Ground-state energy of a 1:2 mixture of point ions with Z = 3 and 4 in 2 dimensions

Classical point ions of the species P and Q, with charges Z = 3 and 4, fill a plane in the proportions 1:2. The pair energy is Z_i Z_j/r. A rigid background of charge density −1 neutralizes them, so a formula unit takes the area 11. Bound E₀, the infimum of the energy per formula unit PQ₂ over all periodic arrangements, with any cell.

Bounds are rounded outwards (lower ones down, upper ones up). Gaps and other differences come from the printed bounds.

Write 1/r = ∫ exp(−τr²) dτ/√(πτ). Each Gaussian is nonnegative and so is its transform, so it contributes at least the larger of 0 and ½[11π/τ − 41], from the mean density and ΣZ² = 41, before the background removes the first term. They cross at τ = (11/41)π. Integrating gives Onsager's smearing bound, E₀ ≥ −2 × 41 × √(11/41) ≥ −42.474.

Neutral crystals can coexist as thick slabs, and their energies add. The table gives Ewald energies per particle. It has the pure crystals and the best compounds tried (overall or for this composition), whose free parameters are tuned within a range.
formula | structure type | if unmixed | change | value, at most
P | triangular | – | – | −10.187138
Q | triangular | – | – | −15.684126
PQ₂ | centred honeycomb | −13.851797 | 0.0035 | −13.848318
PQ₂ | double rows (b/a = 5) | −13.851797 | 0.0070 | −13.844821
PQ₂ | snub square | −13.851797 | 0.13 | −13.717509
P₂Q | centred honeycomb | −12.019467 | 0.00081 | −12.018662
P₃Q | centred kagome | −11.561385 | 0.0067 | −11.554671
The lowest combination with the right composition is P + 2 Q, with E ≤ −41.5553.

More generally, replace each pair energy by a smooth h_ij(r) that is no larger. If the matrix of Fourier transforms ĥ_ij(k) is positive semidefinite, the sum of h over all pairs and self-pairs is a sum of squares over k, so keeping k = 0 alone gives E₀ ≥ [Σ n_i n_j ∫(h_ij − v_ij)/11 − Σ n_i h_ii(0)]/2, where n = 1, 2 and v_ij is the true pair energy. A semidefinite program takes h_ij as a Gaussian-smoothed pair energy plus a polynomial in r² times a Gaussian, and interval arithmetic verifies it. Its dual is the relaxed optimum, a set of neighbour shells (uncertified, and counted only above 0.02 neighbours) that no crystal need have. The table has the nearest shell of each kind of pair. Gaps are relative to the size of the upper bound.
method | P around P | Q around P | Q around Q | lower bound | gap | seconds (per Gaussian width)
Gaussians | – | – | – | −42.474 | 2.2% | –
degree 3 | – | 5.94 at 2.03 | 3.55 at 2.17 | −41.6018 | 0.11% | 0.5
degree 7 | 5.83 at 3.55 | 5.61 at 2.01 | 3.44 at 2.14 | −41.5704 | 0.036% | 0.7
degree 15 | 3.86 at 3.41 | 5.59 at 2.01 | 3.42 at 2.14 | −41.5675 | 0.029% | 1.6
degree 25 | 3.82 at 3.40 | 5.59 at 2.01 | 3.42 at 2.14 | −41.5674 | 0.029% | 2.6
So −41.5674 ≤ E₀ ≤ −41.5553. For comparison, P has 6 P around P at 1.86; Q has 6 Q around Q at 2.15.

Do the species mix? For one species with Z = 1 at density 1, the same method proves an energy ε of at least −1.9605158 per particle. By scaling, a fully separated state, whatever its crystals, has E ≥ Σ n Z^(3/2) ε ≥ −41.5554, and the pure crystals above give E ≤ −41.5553. No trial state here is below −41.5554, so the bounds only show that mixing saves at most 0.0121 per formula unit.